SiH₃ torsion in disilane: the A–E splitting

The SiH₃ group of disilane (SMILES [SiH3][SiH3]) turns about its Si–Si bond. In cm⁻¹, on 2π-periodic functions,

H = −5.68 d²/dφ² + V, V = 388(1 − cos 3φ)/2 + 2(1 − cos 6φ)/2.

V was fitted to MP2/def2-TZVPP energies along a relaxed scan, and F = 5.68 comes from the reduced moment of inertia; the rounded numbers define H.

H mixes the waves exp(imφ) only within a class of m modulo 3. Let E_A and E_E be the lowest levels for m ≡ 0 and m ≡ 1, and bound δ = E_E − E_A. All claims are about this model, not about experiment.

Bounds, including derived ones, are rounded outwards (lower ones down, upper ones up). Widths, ratios and the difference of two Ritz values come from the printed numbers.

With c = cos 3φ, V = 196 − 194c − 2c² ≥ 0. The positive function exp(bc) has local energy Hψ/ψ = V + 51.12(bc − b²(1 − c²)). At b = 1.26 that is 114.8419 − 129.5888c + 79.15811c², least at c = 0.819, so by Barta's inequality both levels are at least 61.80.

In plane waves the diagonal is 5.68m² + 195, and m is coupled to m ± 3 by −97 and to m ± 6 by −0.5. For E_E keep the 5 waves m = −5, −2, 1, 4, 7, whose diagonal entries are 337, 217.72, 200.68, 285.88, 473.32. The lowest eigenvector of this block is about (0.215, 0.591, 0.691, 0.347, 0.084), and gives E_E ≤ 68.72.

Since V ≥ 0 and E_E ≤ 68.8, on the omitted waves H − E_E is at least the diagonal matrix 5.68m² − 68.8, which is 294.72 at m = −8, 499.2 at m = 10, 618.48 at m = −11 and 891.12 at m = 13, and larger beyond. Eliminating them (a Schur complement) therefore takes at most Σₘ H_am H_mb/(5.68m² − 68.8) from the block, as a matrix in a and b. The corners lose 97²/294.72 + 0.5²/618.48 = 31.926 at m = −5 and 97²/499.2 + 0.5²/891.12 = 18.848 at m = 7; the off-diagonal entries beside them lose 0.165 and 0.0972, and the diagonal loses 0.000848 at m = −2 and 0.000501 at m = 4. With 66.85 subtracted from its diagonal, the lowered block has the positive pivots 238.2, 111.2, 48.89, 24.83, 0.14. So E_E ≥ 66.85.

Keeping more waves of least |m| in each class gives:

waves | E_A | E_E | δ | width/final δ | time
1 | ≤ 195.0 | ≤ 200.7 | no bound | – | 2 ms
3 | [43, 81] | [−3, 84] | [−84, 41] | 7600 | 70 ms
5 | [67.24, 68.28] | [66.85, 68.72] | [−1.5, 1.5] | 180 | 20 ms
7 | [67.584, 67.602] | [67.595, 67.634] | [−0.007, 0.050] | 3.5 | 40 ms
9 | [67.58810, 67.58823] | [67.60455, 67.60490] | [0.01632, 0.01680] | 0.029 | 50 ms
11 | [67.58812264, 67.58812310] | [67.6046058, 67.6046075] | [0.0164827, 0.0164849] | 0.00013 | 80 ms
13 | [67.58812268, 67.58812270] | [67.60460606, 67.60460607] | [0.01648336, 0.01648339] | 1.8×10⁻⁶ | 100 ms

With 1 wave the omitted floor, 51.12 at |m| = 3, is not above the rounded upper bound 195, so E_A has no Schur bound. Barta's bound misses E_A by 5.8, or 350 times δ, and the Schur bound overtakes it with 5 waves. The two levels' brackets separate with 9 waves. The difference of two Ritz values is no bound: with 5 waves it is 0.44. For disilane the splitting is 494.15 to 494.16 MHz, 0.00290 of the free rotor's value 5.68 cm⁻¹.

Changing one thing at a time:

change | waves | E_A | δ | lower end/0.01648336
SiD₃ (F = 4.26) | 13 | [58.969, 58.970] | [0.002811, 0.002812] | 0.171
SiT₃ (F = 3.79) | 15 | [55.769, 55.770] | [0.001272, 0.001273] | 0.0772
cos 6φ term dropped | 11 | [67.041, 67.042] | [0.0167772, 0.0167788] | 1.02
coefficient 388 lowered to 330 | 11 | [62.114, 62.115] | [0.03409, 0.03410] | 2.07
coefficient 388 raised to 450 | 13 | [72.997, 72.998] | [0.007948, 0.007949] | 0.482

Without the term in cos 6φ H is Mathieu's operator with q = 388/51.12 ≈ 7.58998. The deep-well formula 306.72·√(2/π)·q^(3/4)·exp(−4√q) gives 0.01832, which is 1.09 times the certified 0.0167772.

Gaps and ratios use the printed bounds unless stated. Intermediate decimals and uncertified values are each rounded from full precision. The final splitting is the row with 13 waves.